A Delsarte–Yudin test of an eigenspace embedding of the point graph of a generalized quadrangle of order (4, 2) with all antipodes as a ground state of 1/r² on S¹⁹

N = 90 classical particles lie on the unit sphere in ℝ²⁰, and r is the chord between two. The energy E sums 1/r² over all 4005 pairs, and E₀ is its minimum. The candidate is the vertices of the point graph of a generalized quadrangle of order (4, 2), which is distance-regular with intersection array {12, 8; 1, 3}, projected on the eigenspace 3 of its adjacency matrix and normalized, together with their negatives.

Bounds are rounded outwards (lower ones down, upper ones up). Unlike other decimals, differences from a bound (also as percentages) use its printed value, and shares of the slack are rounded so that they add up.

A vertex has 12, 32 others at graph distances 1, 2. The eigenvalue equation for the inner products t_i at distance i reads 12t₁ = 3, 1 + 3t₁ + 8t₂ = 3t₁, so they are 1/4, −1/8. Their squares sum to 9/4 over all vertices, which confirms the dimension 45/(9/4) = 20. The negatives repeat each count with the opposite sign.

With t = x·y = 1 − r²/2, a pair has f(t) = 1/(2 − 2t). The zonal polynomials of S¹⁹ are P₁ = t, P₂ = (20t² − 1)/19, P₃ = (22t³ − 3t)/19, P₄ = (176t⁴ − 44t² + 1)/133, … Decimals are calculated from unrounded values, and then rounded.
t | partners n | f | P₂ | P₃ | P₄
−1 | 1 | 1/4 | 1 | −1 | 1
−1/4 | 12 | 2/5 | 1/76 | 13/608 | −17/2128
−1/8 | 32 | 4/9 | −11/304 | 85/4864 | 13/4864
1/8 | 32 | 4/7 | −11/304 | −85/4864 | 13/4864
1/4 | 12 | 2/3 | 1/76 | −13/608 | −17/2128
So E/N = ½ Σ n f = 57403/2520. The candidate's structure factors S_k = 1 + Σ n P_k are S₁ = 0, S₂ = 0, S₃ = 0, S₄ = 1053/532, so it's a 3-design. Any configuration's S_k are sums of squares, and for h = Σ c_k P_k,
2E/N = 90c₀ − h(1) + Σ n (f − h) + Σ_(k≥1) c_k S_k.
A bound needs h ≤ f and c₁, c₂, … ≥ 0.

In an ideal 3-design, the 89 partners would have Σt = −1, Σt² = 7/2, Σt³ = −1. Gauss quadrature puts them at the roots of 138t² + 38t − 5, that is at −0.3726, 0.0972, with weights 20.55, 68.45. Let h touch f nearby. The divided differences of f at −3/8, −3/8, 1/10, 1/10 are
order 0: 4/11, 4/11, 5/9, 5/9
order 1: 32/121, 40/99, 50/81
order 2: 320/1089, 400/891
order 3: 3200/9801
Newton's products expand as
t + 3/8 = 3/8 + P₁
(t + 3/8)² = 61/320 + (3/4) P₁ + (19/20) P₂
(t + 3/8)²(t − 1/10) = 59/3200 + (711/3520) P₁ + (247/400) P₂ + (19/22) P₃
So h = 5144/9801 + (6598/11979) P₁ + (4712/9801) P₂ + (30400/107811) P₃. The slack f − h = (3200/9801)(t + 3/8)²(t − 1/10)²/(1 − t) is nonnegative on [−1, 1). Hence E₀/N ≥ (90c₀ − h(1))/2 = (90 × 5144/9801 − 182/99)/2, and
22.6988 ≤ E₀/N ≤ 22.7790.

These bounds differ by 0.0802, which is 10% of the 0.780 saved over random positions. Of the slack, 48.1% comes from t = −1, 3.8% from t = −1/4, 18.3% from t = −1/8, 1.2% from t = 1/8 and 28.6% from t = 1/4. The candidate is not a ground state: numerical descent reaches a verified E/N ≤ 22.7065, which is below the candidate's E/N by 0.0725, or 90% of the gap. So 22.6988 ≤ E₀/N ≤ 22.7065.

Lower degrees give 22.00 (degree 1, contacts at −0.011) and 22.44 (degree 2, contacts at −1, 0.028).